Diamagnetism and the Landau bound combined

(a) A particle in the plane has H = Π² + V, where Π = p − A and ħ = 2m = 1. The field curl A is B = 3r² + 6, and V = r/2. Enclose its lowest energy E₀ over all angular momenta.
(b) As in (a), with V = 4r.

Bounds are rounded outwards (lower ones down, upper ones up). Gaps and percentages come from the rounded numbers as printed.

(a) As [Π₁, Π₂] = iB, Π² − B is a square. By the diamagnetic inequality also Π² ≥ div W − W² for any radial field W, with div W = W′ + W/r. Mixing them in shares θ and 1 − θ gives H ≥ U = V + θB + (1 − θ)(div W − W²).

θ = 1 has U = 3r² + r/2 + 6, and so E₀ ≥ 6.

θ = 0 with W = 1 has
  U = r/2 + (1/r − 1) = r/2 − 1 + 1/r
  r(U − 2/5) = r²/2 − 7r/5 + 1 = (1/2)(r − 7/5)² + 1/50 ≥ 0
so E₀ ≥ 2/5 = 0.4.

θ = 9/10 with W = 5r + 1/4 has
  U = r/2 + (9/10)(3r² + 6) + (1/10)(−25r² − 5r/2 + 159/16 + 1/(4r)) = r²/5 + r/4 + 1023/160 + 1/(40r)
  r(U − 197/30) = r³/5 + r²/4 − 83r/480 + 1/40 = (r − 1/4)²(r/5 + 143/480) + (5/96)(r − 7/20)² ≥ 0
so E₀ ≥ 197/30 > 6.566.

Upper bound. Take A azimuthal, of size 3r³/4 + 3r. Radial states see the potential 9r⁶/16 + 9r⁴/2 + 9r² + r/2. The state ψ = e^(−a²r²/2) has ⟨rⁿ⁺²⟩/⟨rⁿ⟩ = (n + 2)/(2a²) and ⟨r⟩ = √π/(2a), and kinetic energy a². So ⟨H⟩ = a² + 27/(8a⁶) + 9/a⁴ + 9/a² + √π/(4a), which has a minimum near a = 1.96, and a = 2 gives E₀ ≤ 4 + 27/512 + 9/16 + 9/4 + √π/8 = 3515/512 + √π/8 < 7.087.

So 6.566 ≤ E₀ ≤ 7.087, a gap of 7.6% of ⟨Π²⟩ (6.84). Numerically (uncertified) E₀ ≈ 7.0646. On the same scale the lower bounds 6.000, 0.400 and 6.566 miss it by 16%, 97% and 7.3%, and the upper by 0.33%.

(b) θ = 1 has U = 3r² + 4r + 6, and so E₀ ≥ 6.

θ = 0 with W = 1 has
  U = 4r + (1/r − 1) = 4r − 1 + 1/r
  r(U − 3) = 4r² − 4r + 1 = 4(r − 1/2)² ≥ 0
so E₀ ≥ 3.

θ = 9/10 with W = 5r + 1 has
  U = 4r + (9/10)(3r² + 6) + (1/10)(−25r² − 10r + 9 + 1/r) = r²/5 + 3r + 63/10 + 1/(10r)
  r(U − 37/5) = r³/5 + 3r² − 11r/10 + 1/10 = (r − 1/6)²(r/5 + 143/120) + (15/8)(r − 17/90)² ≥ 0
so E₀ ≥ 37/5 = 7.4.

Upper bound. Take A azimuthal, of size 3r³/4 + 3r. Radial states see the potential 9r⁶/16 + 9r⁴/2 + 9r² + 4r. The state ψ = e^(−a²r²/2) has ⟨rⁿ⁺²⟩/⟨rⁿ⟩ = (n + 2)/(2a²) and ⟨r⟩ = √π/(2a), and kinetic energy a². So ⟨H⟩ = a² + 27/(8a⁶) + 9/a⁴ + 9/a² + 2√π/a, which has a minimum near a = 2.05, and a = 2 gives E₀ ≤ 4 + 27/512 + 9/16 + 9/4 + √π = 3515/512 + √π < 8.638.

So 7.400 ≤ E₀ ≤ 8.638, a gap of 18% of ⟨Π²⟩ (6.88). Numerically (uncertified) E₀ ≈ 8.6231. On the same scale the lower bounds 6.000, 3.000 and 7.400 miss it by 38%, 82% and 18%, and the upper by 0.22%.